Which solvable potential comes closest to a Molière-type screened nucleus?

In the continuum in three dimensions, H = −½∇² + V(r) in atomic units, with V(r) = −6(0.35e^(−r) + 0.55e^(−4r) + 0.1e^(−20r))/r. With n radial nodes, bound the level (n = 0, ℓ = 0) by pointwise comparison with solvable potentials. Errors, in brackets, are relative to the binding energy.

Bounds are rounded outwards (lower ones down, upper ones up). Errors and the gap come from the printed numbers.

Let U be V plus the centrifugal term. If U − W ≥ c everywhere, min–max puts each level above c plus W's level, and U − W ≤ c puts it below. Each c is proved in interval arithmetic, for rounded parameters. Only some of the forms tried are listed. On each side the last is the best, leaving aside any that barely improves on a simpler one. Errors are measured from the middle of the node count's interval.

For n = 0, ℓ = 0, U = −6(0.35e^(−r) + 0.55e^(−4r) + 0.1e^(−20r))/r, and a validated node count gives −5.009 < E < −5.008.
- The Eckart form, W = ½[s(s − 1)α²/sinh²(αr) − bα coth(αr)], has the level ½[−b²/(2n + 2s)² − α²(n + s)²] if b > 2α(n + s)². With α = 2.8, s = 0.97 and b = 10.5: W = −0.114072/sinh²(2.8r) − 14.7 coth(2.8r) and U − W ≥ 13.05, tightest at r ≈ 0.053 and 0.33. Adding ½[−(10.5/1.94)² − 2.716²] ≈ −18.335 gives E ≥ −5.29 (5.6%).
- The Coulomb form, W = ½[s(s − 1)/r² − b/r], has the level ½[−b²/(2n + 2s)²]. With s = 1 and b = 9.46: W = −4.73/r and U − W ≤ 7.592, tightest at r ≈ 0.21. Adding ½[−(9.46/2)²] ≈ −11.186 gives E ≤ −3.59 (28%).
- Eckart, with α = 2.3, s = 1 and b = 10.5: W = −12.075 coth(2.3r) and U − W ≤ 12.075, tightest at r ≈ 0.16 and ∞. Adding ½[−(10.5/2)² − 2.3²] ≈ −16.426 gives E ≤ −4.35 (13%).
- From above, the search found no gain from moving s away from 1 in the Coulomb form.
The gap is 19%. This is how far the two best curves lie from U:
r | 0.057 | 0.14 | 0.29 | 0.53 | 0.88
probability inside r | 2% | 16% | 51% | 85% | 98%
Eckart, below | 0.02 | 0.29 | 0.02 | 0.19 | 0.77
Eckart, above | 3.70 | 0.05 | 0.36 | 0.77 | 0.67